Diffusion coefficient of a lattice gas whose particles have two internal states

Each site of an infinite chain is empty (0) or holds one particle, in state X or Y. Strings of adjacent sites change at these rates:
X0 ⇌ 0X: 4 both ways
X0 ⇌ 0Y: 1/4 both ways
0X ⇌ Y0: 1/4 both ways
In equilibrium the sites are independent, and 0, X, Y have probabilities 1/5, 2/5, 2/5. Particles are conserved, so there is no gap: if nothing else is conserved, hydrodynamics predicts that a wave of small wave number k relaxes at the rate Dk². Bound the Green–Kubo coefficient D.

Bounds are rounded outwards (lower ones down, upper ones up). Percentages come from the printed bounds, and the one after “at least” is rounded down.

The density is 4/5, and the particle number's variance per site is χ = 4/25. By the Varadhan–Spohn formula, Dχ is the infimum of ΣPc(d + δG)². The sum is over the forward moves, of probability P, rate c and particle displacement d, and δG is the change in any weighted count G of local patterns. G = 0 gives Dχ ≤ (2/25)(4) + (2/25)(1/4) + (2/25)(1/4) = 9/25, so D ≤ 9/4.

Upper bounds. Let N count a pattern, with * for any site. Scaling one count optimally removes b²/A, where b = ΣPc·d·δG and A = ΣPc·δG². For G = N(XY) − N(YX), the flux Pc splits by (d, δG) as (−1, −1): 3/625, (−1, 0): 13/1250, (−1, 1): 3/625, (1, −1): 3/625, (1, 0): 157/1250, (1, 1): 99/625, (1, 2): 32/625. The distinct gains from a pattern of up to 3 sites that contains no 0, alone or less its mirror image:
G | b | A | D ≤
N(XY) | 16/125 | 86/625 | 1.506
N(XXY) | 32/625 | 884/15625 | 1.961
N(XY) − N(YX) | 32/125 | 236/625 | 1.166
N(XXY) − N(YXX) | 64/625 | 0.12954 | 1.745
Together, N(XY) − N(YX), N(X*Y) − N(Y*X) and N(XYY) − N(YYX) have A = [[5900,−2600,2260], [−2600,5400,140], [2260,140,2024]]/15625 and b = (32/125, 0, 64/625). The weights −A⁻¹b = (−1.10, −0.540, 0.471) remove b·A⁻¹b, and give D ≤ 0.7972.

Lower bounds. Take other reversible rates a, of either sign, on the same moves, such that forward minus backward rates in a window equal h(window less its last site) − h(window less its first). Then ΣPa·δG = 0 for every G, and Cauchy–Schwarz gives Dχ ≥ (ΣPad)²/Σ(Pa²/c).
With each rule padded to 2 sites, take a = 1 for X0→0Y, −1 for 0X→Y0, and otherwise 0. Then h = [X] + [Y], where brackets test a pattern. So Dχ ≥ (4/25)²/(16/25), and D ≥ 1/4.
With each rule padded to 4 sites, take a = 4 for 0X00→00X0, 2 for 0X0X→00XX, 2 for 0X0Y→00XY, 2 for XX00→X0X0, 2 for YX00→Y0X0, 1 for 0X00→00Y0, 2 for 0X0X→00YX, 2 for 0X0Y→00YY, 1 for XX0X→X0YX, 1 for XX0Y→X0YY, 1 for YX0X→Y0YX, 1 for YX0Y→Y0YY, −1 for 00X0→0Y00, −2 for X0X0→XY00, −1 for X0XX→XY0X, −1 for X0XY→XY0Y, −2 for Y0X0→YY00, −1 for Y0XX→YY0X, −1 for Y0XY→YY0Y, and otherwise 0. Then h = 5[*X*] − 3[*XX] − 3[*XY] + [*Y*] + [*YX] + [*YY] + [X*X] + [X*Y] − 3[XX*] + 2[XXX] + 2[XXY] + [XY*] − 2[XYX] − 2[XYY] + [Y*X] + [Y*Y] − 3[YX*] + 2[YXX] + 2[YXY] + [YY*] − 2[YYX] − 2[YYY]. So Dχ ≥ (28/125)²/(552/625), and D ≥ 49/138.

Optimizing over all patterns, or all such rates, within a window:
sites | independent choices of a | D ≥ | D ≤ | seconds
2 | 1 | 0.2500 | 1.166 | 0.01
3 | 1 | 0.2500 | 0.7960 | 0.01
4 | 4 | 0.3552 | 0.6335 | 0.07
5 | 8 | 0.3569 | 0.5614 | 0.7
6 | 29 | 0.4098 | – | 0.6

So 0.4098 ≤ D ≤ 0.5614, a width of 27% of the upper bound. The uncorrelated estimate G = 0 is too high by at least 300%. With the same rates at other densities (a on 5 sites, G on 4):
density | bound from G = 0 | D ≥ | D ≤
4/13 | 2.250 | 0.9446 | 1.401
4/7 | 2.250 | 0.5448 | 0.9268
12/13 | 2.250 | 0.2865 | 0.5073
36/37 | 2.250 | 0.2622 | 0.4611